How low can the lattice energy of rigid-ion MgZnO₂ be, over all crystal structures?

Ions are modelled as classical hard spheres with central point charges: Mg²⁺ of radius 0.7 Å, Zn²⁺ of radius 0.6 Å and O²⁻ of radius 1.4 Å. Two ions that don't overlap have the energy Z_i Z_j/r, with r in Å, so the unit is e²/(4πε₀ Å), about 14.4 eV. The radii only define a model, which needn't reproduce a real compound. Bound E₀, the infimum of the Ewald energy per formula unit over all periodic arrangements with the composition MgZnO₂, at any density and with any cell.

Bounds are rounded outwards (lower ones down, upper ones up), and the separate crystals' energies up. Gaps come from the printed bounds, as does the final percentage saved, which is rounded up.

Onsager spreads each charge over its ion's surface. By Newton's theorem no pair energy changes, and the total with the self-energies Z²/(2R) is a nonnegative field energy. So E₀ ≥ −(4/0.7 + 4/0.6 + 8/1.4)/2 ≈ −(5.7143 + 6.6667 + 5.7143)/2 ≥ −9.05. Shells of like sign may overlap, since that only lowers their repulsion. So the cations' shells can grow by δ if the anions' shrink by δ. The best δ solves 4/(0.7 + δ)² + 4/(0.6 + δ)² = 8/(1.4 − δ)², and δ = 0.38 gives E₀ ≥ −(4/1.08 + 4/0.98 + 8/1.02)/2 ≈ −(3.7037 + 4.0816 + 7.8431)/2 ≥ −7.815.

The contact distances are Mg–Mg 1.4, Mg–Zn 1.3, Mg–O 2.1, Zn–Zn 1.2, Zn–O 2, O–O 2.8, and the radius ratios are 0.50 and 0.43. Each structure type (or its antitype) below has its free parameters tuned within a range and is shrunk until ions touch. Only the nearest shells are listed.
type | O around Mg | O around Zn | touching, to 0.5% | volume (Å³) | E, at most
α-NaFeO₂ (c/a = 5.11) | 6 at 2.11, 8 at 3.55–3.57 | 6 at 2.00, 6 at 3.49 | Mg–O, Zn–O, O–O | 34.6 | −6.7951
γ-LiFeO₂ (c/a = 1.95) | 6 at 2.10, 8 at 3.58 | 2 at 2.00, 4 at 2.10 | Mg–O, Zn–O | 36.2 | −6.7130
chalcopyrite (c/a = 1.97) | 4 at 2.10, 8 at 3.86–3.87 | 4 at 2.00, 8 at 3.91–3.92 | Mg–O, Zn–O | 53.0 | −6.3942
The first is R-3m (hexagonal axes) with a = 2.862 and c/a = 5.107, Mg at (0, 0, 0), Zn at (0, 0, 1/2), O at (0, 0, 0.244). Separate crystals, MgO (rock salt type, −3.32869) + ZnO (rock salt type, −3.49512), give −6.8238, which is lower.
The α-NaFeO₂ type lies 1.0199 above the better smearing bound. No shells overlap in it, so all of that is field energy.

More generally, replace each pair energy by a smooth h_ij(r) that is no larger beyond contact. If the matrix of Fourier transforms ĥ_ij(k) is positive semidefinite, the sum of h over all pairs and self-pairs is a sum of squares over k, so E₀ ≥ −[h_MgMg(0) + h_ZnZn(0) + 2h_OO(0)]/2. A semidefinite program takes h_ij as a Gaussian-smoothed pair energy plus a polynomial in r² times a Gaussian, and interval arithmetic verifies it. Its dual is the relaxed optimum, a set of neighbour shells (uncertified, and counted only above 0.02 neighbours) that no crystal need have. Gaps are relative to the best lattice energy found.
method | O touching Mg | O touching Zn | h_MgMg(0), h_ZnZn(0), h_OO(0) | lower bound | gap | seconds (per Gaussian width)
ionic radii | – | – | 5.714, 6.667, 2.857 | −9.05 | 33% | –
shifted radii | – | – | 3.704, 4.082, 3.922 | −7.815 | 15% | –
degree 3 | 7.14 | 8.16 | 3.3257, 3.6078, 3.6224 | −7.090 | 3.9% | 1.1
degree 7 | 6.47 | 6.87 | 2.9743, 3.2275, 3.8212 | −6.9221 | 1.4% | 2.5
degree 15 | 6.37 | 6.75 | 2.9322, 3.1755, 3.8448 | −6.8987 | 1.1% | 3.2
degree 23 | 6.37 | 6.74 | 2.9328, 3.1761, 3.8439 | −6.8984 | 1.1% | 5.3
So −6.8984 ≤ E₀ ≤ −6.8238.

nearest shells | relaxed optimum | α-NaFeO₂ type
Mg around Mg | 4.69 at 2.91, 3.49 at 4.18 | 6 at 2.86, 6 at 4.96
Zn around Mg | 6.23 at 2.80, 5.37 at 4.06 | 6 at 2.94, 6 at 4.11
O around Mg | 6.37 at 2.10, 5.95 at 3.57 | 6 at 2.11, 8 at 3.55–3.57
Zn around Zn | 5.68 at 2.69, 4.68 at 3.95 | 6 at 2.86, 6 at 4.96
O around Zn | 6.74 at 2.00, 6.59 at 3.45 | 6 at 2.00, 6 at 3.49
O around O | 11.6 at 2.80, 12.5 at 4.19 | 3 at 2.80, 6 at 2.86
Without the hard cores between like charges, the bound falls to −6.971, and the optimum has O–O pairs at 2.66.

So forming MgZnO₂ from the separate crystals above can save at most 1.1% of their lattice energy.